Weighted Anderson clusters for the spin-(½, 1) Heisenberg zigzag ladder with unequal legs

Each cell n ∈ ℤ has spins aₙ and bₙ of lengths ½ and 1 (ħ = 1), and

H = Σₙ [−aₙ·bₙ − bₙ·aₙ₊₁ + 0.75 aₙ·aₙ₊₁ + 0.5 bₙ·bₙ₊₁].

Bound the ground-state energy per cell, e, by sharing each coupling among its copies in a finite cluster, equally and then optimally.

Gaps come from the printed, rounded bounds.

If the translates of K add up to H, then e is at least K's lowest level. All bounds are verified and rounded outwards. On the consecutive sites a₁, b₁, a₂, b₂ (written a₁…b₂), equal shares give

K = −(1/2) (a₁·b₁ + a₂·b₂) − b₁·a₂ + (3/4) a₁·a₂ + (1/2) b₁·b₂.

For total spin 0, with a₁ + b₁ of length ½ or 3/2, the matrix is [[−1/16, −3√2/4], [−3√2/4, −13/16]]. The sectors of K begin at −1.5625 for total spin 0 (2 multiplets), −1.253 for 1 (4), −0.924 for 2 (3) and −0.3125 for 3 (1). So e ≥ −1.5625.

On b₁…b₃, equal shares give

K = −(1/2) (a₂·b₂ + a₃·b₃ + b₁·a₂ + b₂·a₃) + (3/4) a₂·a₃ + (1/4) (b₁·b₂ + b₂·b₃).

The sectors of K begin at −1.333 for total spin 0 (4 multiplets), −1.3934 for 1 (9), −0.985 for 2 (8), −0.679 for 3 (4) and −0.3125 for 4 (1). So e ≥ −1.394.

The lowest multiplet has ⟨a₂·b₂⟩ = −0.02 and ⟨a₃·b₃⟩ = 0.16; ⟨b₁·a₂⟩ = 0.16 and ⟨b₂·a₃⟩ = −0.02. To first order, moving part of a negative coupling to a copy with a lower mean raises the level. Optimizing and rounding gives

K = −0.88 a₂·b₂ − 0.12 a₃·b₃ − 0.12 b₁·a₂ − 0.88 b₂·a₃ + 0.75 a₂·a₃ + 0.25 b₁·b₂ + 0.25 b₂·b₃.

The sectors of K begin at −1.311 for total spin 0, −1.317 for 1, −1.069 for 2, −0.787 for 3 and −0.3125 for 4. So e ≥ −1.317.

Matrix-product states of bond dimension χ give e ≤ −0.957 (χ = 2), −1.066 (χ = 4), −1.103 (χ = 8), −1.123 (χ = 16), −1.126 (χ = 32) and −1.127 (χ = 48). For 9 of the 15 clusters tried, picked by their results, the table has the lower bound with equal shares, that level's total spin, and the bound with optimized shares. A gap is the distance to −1.127 as a fraction of |e| ≈ 1.127.

cluster | spins | states | equal shares | total spin | gap | optimized | gap | time
a₁…b₂ | 4 | 36 | −1.5625 | 0 | 39% | −1.5625 | 39% | 0.01 s
b₁…b₃ | 5 | 108 | −1.394 | 1 | 24% | −1.317 | 17% | 0.02 s
a₁…b₃ | 6 | 216 | −1.273 | 3/2 | 13% | −1.219 | 8.2% | 0.04 s
b₁…b₄ | 7 | 648 | −1.248 | 3/2 | 11% | −1.199 | 6.4% | 0.07 s
a₁…b₄ | 8 | 1296 | −1.238 | 0 | 9.8% | −1.186 | 5.2% | 0.2 s
a₁…a₅ | 9 | 2592 | −1.258 | ½ | 12% | −1.180 | 4.7% | 0.3 s
b₁…b₅ | 9 | 3888 | −1.237 | 0 | 9.8% | −1.183 | 5.0% | 2 s
a₁…b₅ | 10 | 7776 | −1.205 | 3/2 | 6.9% | −1.169 | 3.7% | 1 s
a₁…a₆ | 11 | 15552 | −1.218 | 2 | 8.1% | −1.162 | 3.1% | 3 s

So −1.162 ≤ e ≤ −1.127. The lower bound comes from the row a₁…a₆, whose shares are listed below. Optimized, b₁…b₄ already beats the −1.205 of ten spins with equal shares. On a₁…a₅ optimizing gains 0.078. With the rest kept equal, reweighting aₙ·bₙ and bₙ·aₙ₊₁ alone recovers 77% of the unrounded gain; aₙ·aₙ₊₁ alone, 3%; bₙ·bₙ₊₁ alone, 14% (separate gains need not add up).

On a₁…a₆, the rounded shares below, listed from left to right, prove e ≥ −1.162. At the optimum, some state of the lowest level gives all copies of a term one mean. The means are uncertified.

term | copies' means at equal shares | new shares | common mean at the optimum | trial state
aₙ·bₙ | 0.41, 0.03, 0.20, −0.05, 0.04 | −0.04, −0.18, −0.36, −0.3, −0.12 | 0.107 | 0.096
bₙ·aₙ₊₁ | 0.04, −0.05, 0.20, 0.03, 0.41 | −0.12, −0.3, −0.36, −0.18, −0.04 | 0.107 | 0.096
aₙ·aₙ₊₁ | −0.18, −0.64, −0.13, −0.64, −0.18 | 0.07, 0.19, 0.23, 0.19, 0.07 | −0.380 | −0.379
bₙ·bₙ₊₁ | −1.53, −1.27, −1.27, −1.53 | 0.08, 0.17, 0.17, 0.08 | −1.325 | −1.303

Periodic rings have the uncertified energies per cell −1.1684 for 4 cells (below [−1.162, −1.127]), −1.1288 for 5 (inside) and −1.1292 for 6 (inside).

With coupling J on bₙ·bₙ₊₁, the cluster b₁…b₃ has these rounded best shares. The upper bounds use χ ≤ 16.

J | equal-share bound | shares of aₙ·bₙ | bₙ·aₙ₊₁ | bₙ·bₙ₊₁ | e ≥ | e ≤
0.25 | −1.071 | −0.75, −0.25 | −0.25, −0.75 | 0.125, 0.125 | −0.960 | −0.822
0.75 | −1.761 | −0.89, −0.11 | −0.11, −0.89 | 0.375, 0.375 | −1.691 | −1.455
1 | −2.130 | −0.89, −0.11 | −0.11, −0.89 | 0.5, 0.5 | −2.066 | −1.794
1.5 | −2.870 | −0.895, −0.105 | −0.105, −0.895 | 0.75, 0.75 | −2.815 | −2.478